Can H₆⁵⁺ as a crossed double fork hold together at any size?

Nucleus 1 (charge 1) is at (0,0,0.4a); nucleus 2 (charge 1) is at (0,0,−0.4a); nuclei 3,4 (charge 1) are at height z = a, 0.5a from the z axis, at azimuths 0° and 180°; nuclei 5,6 (charge 1) are at height z = −a, 0.5a from the z axis, at azimuths 90° and 270°. They are held fixed. An electron in ℝ³, at distances r₁, …, r₆ from them, has H = −½Δ − 1/r₁ − … − 1/r₆ in atomic units. Does its ground energy E(a), plus the nuclear repulsion, ever fall below hydrogen's −0.5? If the charges are multiplied by t, below which t* does some size fall under the scaled atom's −0.5t²?

Bounds are rounded outwards (lower ones down, upper ones up), with coefficients of −1/a² rounded up and sizes after "up to" rounded down. The gap comes from the printed bounds.

The point group D₂d makes the sites within {1,2} and {3–6} equivalent. The repulsion is u/a with u = 4/0.781 + 1/0.8 + 2/1 + 4/1.49 + 4/2.12, which with exact distances is between 12.9 and 13.0. So H₆⁵⁺ can be bound only where B = a(−0.5 − E) exceeds u.

Large a. For any vector field F, ‖∇ψ + Fψ‖² ≥ 0 shows that E is above the least value of W = potential + ½div F − ½F². Take F radial, of size Z(1 − r²/(0.39a)²), within 0.39a of each nucleus Z, and zero elsewhere. There the other charges Z′, at distances xa, attract by at most Φ/a + Gr/a², with Φ = Σ Z′/x and G = Σ Z′/(x(x − 0.39)). So W ≥ −Z²/2 − Φ/a − Gr/a² + (Z²r²/2 − 2Zr)/(0.39a)². Minimizing over r leaves −Z²/2 − Φ/a − (2 + 0.1521G/Z)²/(0.3042a²). Outside, W is harmonic, and it jumps up on leaving a sphere, so it is no lower. With exact distances and Φ and G rounded up, E is above the least of these:
site 1: Φ = 2/0.781 + 1/0.8 + 2/1.49 ≈ 5.16 and G = 2/(0.781×0.391) + 1/(0.8×0.41) + 2/(1.49×1.10) ≈ 10.83, giving −0.5 − 5.16/a − 43.8/a²;
site 3: Φ = 1/0.781 + 1/1 + 1/1.49 + 2/2.12 ≈ 3.9 and G = 1/(0.781×0.391) + 1/(1×0.61) + 1/(1.49×1.10) + 2/(2.12×1.73) ≈ 6.08, giving −0.5 − 3.9/a − 28.2/a².

Small a. E rises with a (Lieb–Simon) from the united atom's −18, so B ≤ u up to a = 12.9/17.5 ≥ 0.73. Birman–Schwinger floors carry that on. They keep 3 shells of Sturmians a site, and overstate the attraction by giving all later shells the next one's strength, 1/4:
E(0.73) ≥ −6.39 covers a ≤ 12.9/5.89, so up to 2.1.
E(2.1) ≥ −3.28 covers a ≤ 12.9/2.78, so up to 4.6.
E(4.6) ≥ −2.55 covers a ≤ 12.9/2.05, so up to 6.2.
From 6.2 on, the large-a formula gives B ≤ 12.3 ≤ 12.9. So no size of this H₆⁵⁺ is bound. With 1 and 2 shells the steps only get to 2.2 and 4.2. It takes 3 steps with 3 shells (40 ms) and 3 steps with 4 shells (50 ms).

Charges times t, at size a/t, have t² times the energy and t³ times the repulsion, so t* = sup B/u. (Below it the cluster beats one atom and bare nuclei, though it may still break up in other ways.) The floors below use 15 shells, or where starred Neumann bracketing with a sphere around each nucleus. Between rows E rises, and a²E lies above its chord, being a minimum of functions linear in a. That gives a ceiling on B throughout the stretch from the row before. The last column, from Gaussians, is uncertified.
a | E ≥ | B ≤ | B ≤, throughout | B ≈
0.6 | −7.154 | 4.00 | 4.30 | 3.99
1.2 | −4.526 | 4.84 | 4.84 | 4.83
1.8 | −3.373 | 5.18 | 5.18 | 5.17
2.4 | −2.719 | 5.33 | 5.33 | 5.32
3 | −2.296 | 5.39 | 5.39 | 5.38
3.6 | −2.001 | 5.41 | 5.42 | 5.39
4.8 | −1.620 | 5.38 | 5.44 | 5.35
6 | −1.391 | 5.35 | 5.40 | 5.29
7.2 | −1.242 | 5.35 | 5.38 | 5.23
9.6 | −1.070 | 5.48 | 5.51 | 5.18
12 | −0.9803 | 5.77 | 5.77 | 5.16
14.4 | −0.9309 | 6.21 | 6.21 | 5.16
18 | −0.8920 | 7.06 | 7.06 | 5.16
24 | −0.7882* | 6.92 | 7.21 | 5.16
Beyond 24, the large-a formula gives B ≤ 6.99. At a = 3.6 a Sturmian trial function has E ≤ −1.992, so B reaches 5.37. The ceiling 7.21 comes from 18 ≤ a ≤ 24, where B is really about 5.16, so most of the slack there is in the floors. So 5.37/13 ≤ t* ≤ 7.21/12.9, or t* is in [0.413, 0.559], a gap of 35% of the lower end.